Raising a 2-RDM bound without knowing the answer: 8 electrons in 7 orbitals of cysteine with its C2–C3 bond stretched to 3.20 Å

Cysteine (C₃H₇NO₂S, SMILES SCC(N)C(=O)O, with its heavy atoms numbered from the left), with its C2–C3 bond stretched from 1.53 to 3.20 Å. Bond lengths in Å: C3–N 1.44; C2–H9 1.09. We keep 8 electrons in 7 atom-centred combinations of RHF/6-31G orbitals, and freeze the other 56. They are 1 = sp(C3→N), 2 = sp(N→C3), 3 = sp(C2→C3), 4 = sp(C3→C2), 5 = sp(C2→H9), 6 = s(H9), 7 = sp(N).

H = Σ h_pq E_pq + ½ Σ (pq|rs)(E_pq E_rs − δ_qr E_ps), where E_pq = a_p†a_q + b_p†b_q, and a and b annihilate up and down electrons. Our bounds are for this finite model, defined by these rounded integrals, with h_pq = h_qp, (pq|rs) = (qp|rs) = (rs|pq) and all others zero. Repulsion integrals under 3 were replaced by their mean field. All energies are in millihartree.
h11 = −2741, h22 = −3171, h33 = −2136, h44 = −2452, h55 = −2278, h66 = −1847, h77 = −2848, h12 = −485, h13 = −1, h14 = −116, h15 = 3, h16 = −1, h17 = −23, h23 = 6, h24 = 9, h25 = −2, h27 = −161, h34 = −18, h35 = −85, h36 = 25, h37 = 3, h45 = 5, h46 = −1, h47 = −31, h56 = −432, h57 = 1, h67 = −3
(11|11) = 795, (11|22) = 517, (11|33) = 189, (11|44) = 546, (11|55) = 157, (11|66) = 134, (11|77) = 376, (22|22) = 924, (22|33) = 163, (22|44) = 344, (22|55) = 135, (22|66) = 114, (22|77) = 652, (33|33) = 538, (33|44) = 226, (33|55) = 545, (33|66) = 337, (33|77) = 154, (44|44) = 565, (44|55) = 192, (44|66) = 158, (44|77) = 280, (55|55) = 807, (55|66) = 495, (55|77) = 130, (66|66) = 819, (66|77) = 110, (77|77) = 714
(12|12) = 14, (14|14) = 49, (17|17) = 8, (24|24) = 3, (27|27) = 60, (34|34) = 6, (35|35) = 56, (36|36) = 7, (56|56) = 13
(11|12) = 22, (11|13) = 5, (11|14) = 14, (11|17) = −30, (11|23) = −3, (11|27) = 17, (11|34) = −13, (11|35) = 9, (11|36) = 4, (11|47) = 3, (22|12) = 7, (22|13) = 3, (22|14) = 12, (22|23) = −6, (22|24) = −20, (22|27) = 33, (22|34) = −6, (22|35) = 5, (22|36) = 3, (22|37) = 3, (33|14) = 7, (33|24) = 3, (33|27) = 5, (33|34) = −11, (33|35) = 16, (33|36) = 13, (33|45) = −3, (33|47) = −3, (33|56) = −9, (44|14) = 21, (44|17) = −16, (44|24) = 11, (44|27) = 12, (44|34) = −4, (44|35) = 12, (44|36) = 6, (44|47) = −4, (55|14) = 4, (55|24) = 3, (55|27) = 4, (55|34) = −20, (55|37) = 3, (55|47) = −3, (55|56) = 7, (66|27) = 3, (66|34) = −6, (66|35) = −9, (66|36) = −30, (66|46) = −7, (66|56) = 23, (77|12) = −9, (77|14) = 13, (77|17) = 17, (77|24) = −13, (77|27) = 38, (77|34) = −4, (77|35) = 4, (77|36) = 3
(12|14) = 3, (12|17) = −3, (12|27) = 3, (13|14) = −3, (14|17) = 3, (14|27) = 6, (14|47) = −3, (35|45) = −5, (36|56) = −4

We want a good lower bound on the energy E of the lowest singlet, and will compare with a trial state only at the end. The variational 2-RDM (two-electron reduced density matrix) lower bound, or bootstrap, is a semidefinite program. Its unknowns are the one- and two-body moments (expectation values), and it minimizes ⟨H⟩ under conditions that the true state meets. The moments that it finds, the minimizer, need not be those of any state. They can be taken real, and averaged over spin rotations. We start with the sum rules ⟨N⟩ = 8, ⟨E_pq N⟩ = 8⟨E_pq⟩ and ⟨S²⟩ = 0, and with ⟨O†O⟩ ≥ 0 for every O that removes two electrons (the P condition), adds two (Q) or moves one (G). At each step we try further conditions, going on to larger ones, up to a limit, if none gains much. We shortlist them by their results, and from that list keep the cheapest that gains at least three quarters as much as the best.

For orbital 1, say, α1 = a1†a1, β1 = b1†b1, α1′ = 1 − α1, n1 = E11, m1 = 2 − n1, q1 = n1 − 1, S1 is its spin, and z1 and s1 project on zero and single occupation. Numbers are computed in floating point unless they are called proved. Proved bounds are rounded outwards. Unproved energies and gains can be off by 1 in their last digit, as we round them so that they add up. Working uses the printed numbers, an expectation value given without working uses the unrounded moments, and a 0 may be a small number rounded.

Step 1. P, Q and G give −13672.524. We show a few of the moments, rounded, in units of 10⁻⁴.
moment | meaning | minimizer
q5 | excess electrons in sp(C2→H9) | 1440
q6 | excess electrons in s(H9) | −1377
q2 | excess electrons in sp(N→C3) | 1016
q1q2 | excess electrons in sp(C3→N) times excess electrons in sp(N→C3) | −4182
q5q6 | excess electrons in sp(C2→H9) times excess electrons in s(H9) | −4163
q3q4 | excess electrons in sp(C2→C3) times excess electrons in sp(C3→C2) | −1392
S3·S4 | spin correlation of sp(C2→C3) and sp(C3→C2) | −6112
S1·S2 | spin correlation of sp(C3→N) and sp(N→C3) | −4337
S5·S6 | spin correlation of sp(C2→H9) and s(H9) | −4323
E21 | an electron from sp(C3→N) to sp(N→C3) | 9740
E65 | an electron from sp(C2→H9) to s(H9) | 9662
E43 | an electron from sp(C2→C3) to sp(C3→C2) | 6832

Erdahl's T1 condition is ⟨O†O + OO†⟩ ≥ 0 for any sum O of products of three annihilators. The three-body terms cancel. T2 is like T1, but for products of a creator followed by two annihilators. The negative eigenvalues of the whole T1 matrix, over spin orbitals, add up to −821 in those units, with most weight on products of the orbitals 356 (8%), 456 (7%), 124 (6%) and 123 (6%). Those of T2 add up to −4663, led by 3†34 (3%), 4†34 (3%), 3†56 (3%) and 4†56 (3%).

To find the numbered tests, we scan thousands of simple inequalities at the minimizer, and pick a few that it breaks, favouring short ones with a large estimated gain.

(1) This tests the spins and occupations of sp(C2→C3), sp(C2→H9) and s(H9) with the T1 operators u = b3a5a6, v = a3b3a5 and w = a3a5b6, writing (u,v) for ⟨u†v + vu†⟩.
(u,u) = ⟨β3α5α6 + β3′α5′α6′⟩ = ⟨1 − β3 − α5 − α6 + β3α5 + β3α6 + α5α6⟩ = 4
(v,v) = ⟨α3β3α5 + α3′β3′α5′⟩ = ⟨1 − α3 − β3 − α5 + α3β3 + α3α5 + β3α5⟩ = 642
(w,w) = ⟨α3α5β6 + α3′α5′β6′⟩ = ⟨1 − α3 − α5 − β6 + α3α5 + α3β6 + α5β6⟩ = 3095
(u,v) = ⟨−a6†a3 + a6†a3β3 + a6†a3α5⟩ = −26
(u,w) = ⟨−a3†b6†b3a6⟩ = −214
(v,w) = ⟨b6†b3 − b6†b3α3 − b6†b3α5⟩ = −63
For O = 15u + v + w, (O,O) = 225(4) + 642 + 3095 + 30(−26) + 30(−214) + 2(−63) = −2689, which is impossible.

Braces limit O to some orbitals. Three sets in braces give the orbitals for each of O's three factors. Doublet or quartet limits O to that spin. We can ask that a few orbitals have a positive reduced density matrix, with only the electron numbers and spins that the other orbitals can complete. Its higher moments are new unknowns, shared with any other condition on those orbitals.
A condition's cost is its number of Lagrange multipliers: one for an equation or inequality, and r(r + 1)/2 for each spin block with r rows, which makes 3724 for P, Q and G. Its least eigenvalue is that of its matrix at the current minimizer, in the moments' units, with a row for each distinct product of operators. Its gain is the rise in the bound when we add it and solve again. A density matrix has a row for each allowed state. Higher moments are chosen to make the least eigenvalue as large as possible, even where kept conditions share them.
To search for good orbitals for a type of condition, we estimate the gains of many choices, solve with up to three of the most promising, and list the best. Other candidates may just take the orbitals of a numbered test. In all we solve with 18 conditions, and list 8.
condition | cost | least eigenvalue | gain
(1) with any coefficients | 6 | −12 | 0.365
T1 on {3}{5}{3,6} | 7 | −19 | 0.473
density matrix of {1,2} | 15 | 0.33 | 0.000
T1 on {3,5,6} | 37 | −22 | 0.775
T2 on {1,2} | 39 | 1.3 | 0.000
T1 on {5,6}{3,5,6}{4,5,7} | 259 | −31 | 1.120
quartet T2 on {3,4,5,6} | 300 | −27 | 1.154
density matrices of all pairs | 315 | 0.20 | 0.000
We keep T1 on {5,6}{3,5,6}{4,5,7}, and the bound rises to −13671.404.

Step 2. From here on we mostly pick moments that have changed a lot, or that a test below depends on.
moment | meaning | last minimizer | minimizer
q2q4 | excess electrons in sp(N→C3) times excess electrons in sp(C3→C2) | 276 | 272
S1·S4 | spin correlation of sp(C3→N) and sp(C3→C2) | 291 | 296
S3·S5 | spin correlation of sp(C2→C3) and sp(C2→H9) | 314 | 207
S4·S6 | spin correlation of sp(C3→C2) and s(H9) | 268 | 165
E65 | an electron from sp(C2→H9) to s(H9) | 9662 | 9672

The negative eigenvalues of T1 add up to −656, led by 123 (9%), 124 (8%), 234 (7%) and 134 (7%). Those of T2 add up to −3388, led by 4†12 (3%), 3†12 (3%), 4†34 (3%) and 3†34 (2%).

(2) This tests the amplitude for moving an electron from sp(N→C3) to sp(C3→C2) with the T1 operators u = a1a2b4, v = a1a4b4 and w = b1a2a4.
(u,u) = ⟨α1α2β4 + α1′α2′β4′⟩ = ⟨1 − α1 − α2 − β4 + α1α2 + α1β4 + α2β4⟩ = 7
(v,v) = ⟨α1α4β4 + α1′α4′β4′⟩ = ⟨1 − α1 − α4 − β4 + α1α4 + α1β4 + α4β4⟩ = 717
(w,w) = ⟨β1α2α4 + β1′α2′α4′⟩ = ⟨1 − β1 − α2 − α4 + β1α2 + β1α4 + α2α4⟩ = 2697
(u,v) = ⟨−a4†a2 + a4†a2α1 + a4†a2β4⟩ = −35
(u,w) = ⟨−a1†b4†b1a4⟩ = 197
(v,w) = ⟨a1†b4†b1a2⟩ = 86
For O = 15u + v − w, (O,O) = 225(7) + 717 + 2697 + 30(−35) − 30(197) − 2(86) = −2143, which is impossible.

A triangle inequality says that the probabilities of an occupation pattern on three spin orbitals and of its opposite have a nonnegative sum.
We solve with 18 conditions, and list 8.
condition | cost | least eigenvalue | gain
(2) alone | 1 | – | 0.171
density matrix of {1,2,4} | 105 | −2.3 | 0.983
T1 on {1,2,4,7} | 220 | −20 | 0.759
quartet T2 on {1,2,3,4} | 300 | −19 | 0.820
quartet T2 on {3,4,5,6} | 300 | −14 | 0.231
T2 on {1,2,4} | 423 | −26 | 0.655
T1 on {1,4}{2,3,7}{1,2,4,7} | 451 | −27 | 0.903
all triangle inequalities | 728 | 0.09 | 0.000
We keep the density matrix of {1,2,4}, and the bound rises to −13670.421.

Step 3. The unit is now 10⁻⁵.
moment | meaning | last minimizer | minimizer
q1m7 | excess electrons in sp(C3→N) times holes in sp(N) | −1181 | −1086
q1q2 | excess electrons in sp(C3→N) times excess electrons in sp(N→C3) | −41833 | −42012
S1·S4 | spin correlation of sp(C3→N) and sp(C3→C2) | 2957 | 1700
S2·S3 | spin correlation of sp(N→C3) and sp(C2→C3) | 2799 | 1480
E21 | an electron from sp(C3→N) to sp(N→C3) | 97406 | 97459

The negative eigenvalues of T1 add up to −7562, led by 456 (6%), 356 (6%), 124 (5%) and 123 (5%). Those of T2 add up to −34172, led by 3†56 (2%), 4†56 (2%), 4†34 (2%) and 6†56 (2%).

(3) X = m7 − q1 − q2, or 4 less the electrons in sp(C3→N), sp(N→C3) and sp(N), takes integer values, so X² ≥ X.
⟨X⟩ = ⟨m7 − q1 − q2⟩ = 3932 − (−10201) − 10223 = 3910
⟨X²⟩ = ⟨2 + m7 − s1 − s2 + 2 z7 + 2 q1q2 − 2 q1m7 − 2 q2m7⟩ = 200000 + 3932 − 57673 − 57763 + 2(62) + 2(−42012) − 2(−1086) − 2(1480) = 3808
⟨½X(X − 1)⟩ = ½(3808) − ½(3910) = −51, which is impossible.

T2′ extends T2 by letting each of its two squares add its own single annihilators, on any of the same orbitals, to O.
We solve with 36 conditions, and list 12. From a long list like this one we also drop some at random, but never the best of all.
condition | cost | least eigenvalue | gain
(3) for every choice of orbitals | 35 | – | 0.025
density matrix of {3,5,6} | 105 | −15 | 0.196
T1 on {3,4,5,6} | 220 | −161 | 0.211
quartet T2 on {3,4,5,6} | 300 | −114 | 0.219
T1 on {1,4}{2,3,7}{1,2,4,7} | 451 | −119 | 0.154
T1 on {1,3,4,5,6} | 875 | −186 | 0.284
quartet T2 on {3,4,5,6,7} | 1275 | −150 | 0.307
T2′ on {3,4,5,6}†{3,6}{4,5,6} | 1588 | −210 | 0.269
T1 on {2,4,6}{2,3,5,6}{1,3,4,5,6} | 1901 | −214 | 0.318
T1 on {1,2,3,4,5,7} | 2695 | −195 | 0.501
T2 on {4,5,6,7}†{3,5,6}{1,3,4,5,6} | 4236 | −208 | 0.298
T1 on {2,3,5}{1,2,4,5,6,7}{1,3,4,5,6,7} | 4774 | −297 | 0.594
We keep T1 on {1,2,3,4,5,7}, and the bound rises to −13669.920.

Step 4. The unit is now 10⁻⁴.
moment | meaning | last minimizer | minimizer
S3·S6 | spin correlation of sp(C2→C3) and s(H9) | −214 | −204
S4·S5 | spin correlation of sp(C3→C2) and sp(C2→H9) | −209 | −200
S4·S7 | spin correlation of sp(C3→C2) and sp(N) | −54 | −47
E17 | an electron from sp(N) to sp(C3→N) | −71 | −46
E21 | an electron from sp(C3→N) to sp(N→C3) | 9746 | 9750

The negative eigenvalues of T1 add up to −473, led by 356 (6%), 256 (5%), 126 (4%) and 456 (4%). Those of T2 add up to −3061, led by 6†56 (3%), 5†56 (3%), 1†12 (2%) and 2†12 (2%).

We solve with 12 conditions, and list 7.
condition | cost | least eigenvalue | gain
density matrices of all pairs | 315 | 0.15 | 0.000
density matrix of {3,4,5,6} | 902 | −0.50 | 0.314
quartet T2 on {3,4,5,6,7} | 1275 | −11 | 0.214
T1 on {2,3,4,5,6,7} | 2695 | −20 | 0.248
T1 on {2,3,5}{1,2,4,5,6,7}{1,3,4,5,6,7} | 4774 | −23 | 0.256
all of T1 | 6958 | −27 | 0.309
quartet T2 on {2,3,4,5,6,7}†{1,3,4,5,6,7}{2,3,4,5,6,7} | 8001 | −22 | 0.410
We keep the density matrix of {3,4,5,6}, and the bound rises to −13669.606.

Step 5.
moment | meaning | last minimizer | minimizer
q3q5 | excess electrons in sp(C2→C3) times excess electrons in sp(C2→H9) | −238 | −225
q3q6 | excess electrons in sp(C2→C3) times excess electrons in s(H9) | 170 | 155
S4·S5 | spin correlation of sp(C3→C2) and sp(C2→H9) | −200 | −205
E65 | an electron from sp(C2→H9) to s(H9) | 9673 | 9676
E27² | a pair from sp(N) to sp(N→C3) | −176 | −180

The negative eigenvalues of T1 add up to −304, led by 126 (6%), 346 (6%), 345 (6%) and 456 (5%). Those of T2 add up to −1918, led by 6†56 (3%), 5†56 (3%), 1†12 (3%) and 2†12 (3%).

We solve with 7 conditions, and list 5.
condition | cost | least eigenvalue | gain
all triangle inequalities | 728 | 0.08 | 0.000
T1 on {1,3,4,5,6,7} | 2695 | −5.2 | 0.041
all of T1 | 6958 | −24 | 0.100
quartet T2 on {2,3,4,5,6,7}†{1,3,4,5,6,7}{2,3,4,5,6,7} | 8001 | −13 | 0.182
quartet T2 | 10878 | −15 | 0.248
We keep quartet T2, and the bound rises to −13669.358.

We stop here, as the conditions' gains have become small next to their total so far.

How much is still missing? The bound has risen by 3.166, while the sum of T2's negative eigenvalues, in units of 10⁻⁴, has gone from −4663 to −178. But that sum can't see what T2 itself misses, so a small one doesn't mean a small gap. To know, we need an upper bound.
A configuration lists the number of electrons in each orbital. The upper bound comes from a trial state, here the lowest singlet eigenvector, at −13668.891. Its main configurations, with their weights rounded down, are 1111112 27.4%, 1111202 13.1%, 0211112 12.0%, 2011112 7.7%, 1111022 6.7%, 0211202 5.7%. So the gap was 3.633 and is now 0.467, with 87% of it closed.

These five additions cost 14839. Leaving out each addition in turn would lose 0.001, 0.005, 0.085, 0.095 and 0.248. For comparison, P, Q and G would leave 0.823 with all of T1 at a cost of 6958, or 0.053 with all of T2′ at a cost of 74781.

For the conditions that we kept, the Lagrange multipliers write H as a constant plus terms with nonnegative expectation values (a sum-of-squares certificate, too long to print). Rounding them and the trial state, checking in exact arithmetic and rounding the result outwards proves −13669.359 ≤ E ≤ −13668.890.
Evaluating the certificate in the trial state shows where the remaining gap is, rounded so as to add up: 0.006 in P, 0.032 in Q, 0.148 in G, 0.001 in T1 on {5,6}{3,5,6}{4,5,7}, 0.005 in the density matrix of {1,2,4}, 0.053 in T1 on {1,2,3,4,5,7}, 0.050 in the density matrix of {3,4,5,6} and 0.172 in quartet T2.